Gap at charge neutrality of a Dirac cone in a hexagonal superlattice with plane group p31m

In the infinite plane, H = σ·p + U + mσz with p = −i∇ and

U = 0.2 C₁ − 0.05 C₂
m = 0.3
C₁ = cos x + cos y + cos(x − y)
C₂ = sin(3x − 2y) + sin(3x − y) − sin(2x − 3y) − sin(2x + y) − sin(x − 3y) − sin(x + 2y)

The coordinates are the phases of the reciprocal basis vectors b₁ and b₂, the second anticlockwise of the first, and energies are in units of ħ|b₁| times the cone's velocity. Reciprocal vectors G = (h, j) have integer entries, and |G|² = h² + hj + j². Number the bands in order as …, −1, 1, …, continuing from the bare cones. Bound Δ = min E₁(k) − max E₋₁(k).

Bounds, including those on ‖W‖ and |k| below, are rounded outwards (lower ones down, upper ones up). Percentages and bounds on Δ come from the printed numbers.

Subdivision bounds the two entries of W = U + mσz: −0.01 ≤ 0.3 + 0.2 C₁ − 0.05 C₂ ≤ 0.91 and −0.61 ≤ −0.3 + 0.2 C₁ − 0.05 C₂ ≤ 0.31. So ‖W‖ ≤ 0.91.

H has no lowest level, so a truncated matrix A gives no bound by itself. In the window |E| < 0.62, and for |k| ≤ 0.578, an omitted wave keeps a margin d = |G| − 0.578 − 0.91 − 0.62. If every d is positive, the omitted block of H − E has an inverse between ±1/d, even while W is being switched on. So by the Schur complement, with N states kept, bands −1 and 1 lie between levels N/2 and N/2 + 1 of A − R and the same levels of A + R, where R = Σ W|p⟩⟨p|W/d over the omitted states. A bound counts only if it falls inside the window. Where a coarse search puts the edges:

states | least d | E₋₁ at Γ, in A | certified | E₁ at Γ, in A | certified
14 | (√3 − 0.578) − 1.53 ≈ −0.38 | −0.2561 | no bound | 0.2743 | no bound
38 | (√7 − 0.578) − 1.53 ≈ 0.54 | −0.2534 | [−0.268, −0.238] | 0.2733 | [0.261, 0.286]
86 | (√13 − 0.578) − 1.53 ≈ 1.50 | −0.25244 | [−0.25262, −0.25226] | 0.27286 | [0.27278, 0.27295]

In A, E₋₁ is too low with 14 or 38 states, and E₁ is too high with 14 or 38 states. The lattice's symmetries, with the spin turned to match and time reversed for each reflection, leave 1/6 of the zone, a quadrilateral with corners Γ = (0, 0), M = (1/2, 0), M′ = (0, 1/2) and K = (1/3, 1/3).

k | bare cones | E₋₁ | E₁
Γ | 0, 0 | [−0.253, −0.252] | [0.272, 0.273]
M | −0.50, 0.50 | [−0.457, −0.454] | [0.508, 0.510]
K | −0.58, 0.58 | [−0.480, −0.477] | [0.535, 0.537]

A is affine in k. On a triangle, the top Ritz value of A + R in the centre's states up to band −1 is convex, and so greatest at a corner. Six triangles give E₋₁ ≤ −0.213:

corners | top Ritz value there
Γ, (0, 1/4), (1/6, 1/6) | −0.213, −0.324, −0.342
Γ, (1/4, 0), (1/6, 1/6) | −0.213, −0.324, −0.342
(0, 1/4), M′, (1/6, 1/6) | −0.329, −0.444, −0.341
(1/6, 1/6), M′, K | −0.344, −0.436, −0.464
(1/6, 1/6), M, K | −0.344, −0.436, −0.464
(1/4, 0), M, (1/6, 1/6) | −0.329, −0.444, −0.341

For E₁, add to A − R a large multiple of the projector on the centre's states up to band −1. By its rank, the least eigenvalue is still at most the level that bounds E₁. That is concave, and so least at a corner. Six triangles give E₁ ≥ 0.232:

corners | least eigenvalue there
Γ, (0, 1/4), (1/6, 1/6) | 0.232, 0.348, 0.366
Γ, (1/4, 0), (1/6, 1/6) | 0.232, 0.348, 0.366
(0, 1/4), M′, (1/6, 1/6) | 0.352, 0.497, 0.366
(1/6, 1/6), M′, K | 0.369, 0.488, 0.518
(1/6, 1/6), M, K | 0.369, 0.488, 0.518
(1/4, 0), M, (1/6, 1/6) | 0.352, 0.497, 0.366

Conversely, E₋₁ ≥ −0.25262 at Γ and E₁ ≤ 0.27295 there too, so Δ ≤ 0.52557. The slack is the distance to that, as a share of its size. Now bisect the worst cell repeatedly, each half keeping its parent's bound if that is better.

triangles | max E₋₁ ≤ | min E₁ ≥ | Δ ≥ | slack | time
6 + 6 | −0.213 | 0.232 | 0.445 | 15% | 0.1 s
24 + 24 | −0.25216 | 0.27267 | 0.52483 | 0.14% | 0.5 s

So 0.52483 ≤ Δ ≤ 0.52557. Discarding the cells whose bounds rule them out puts the maximum within 0.037 of Γ and the minimum within 0.019 of Γ, up to symmetry.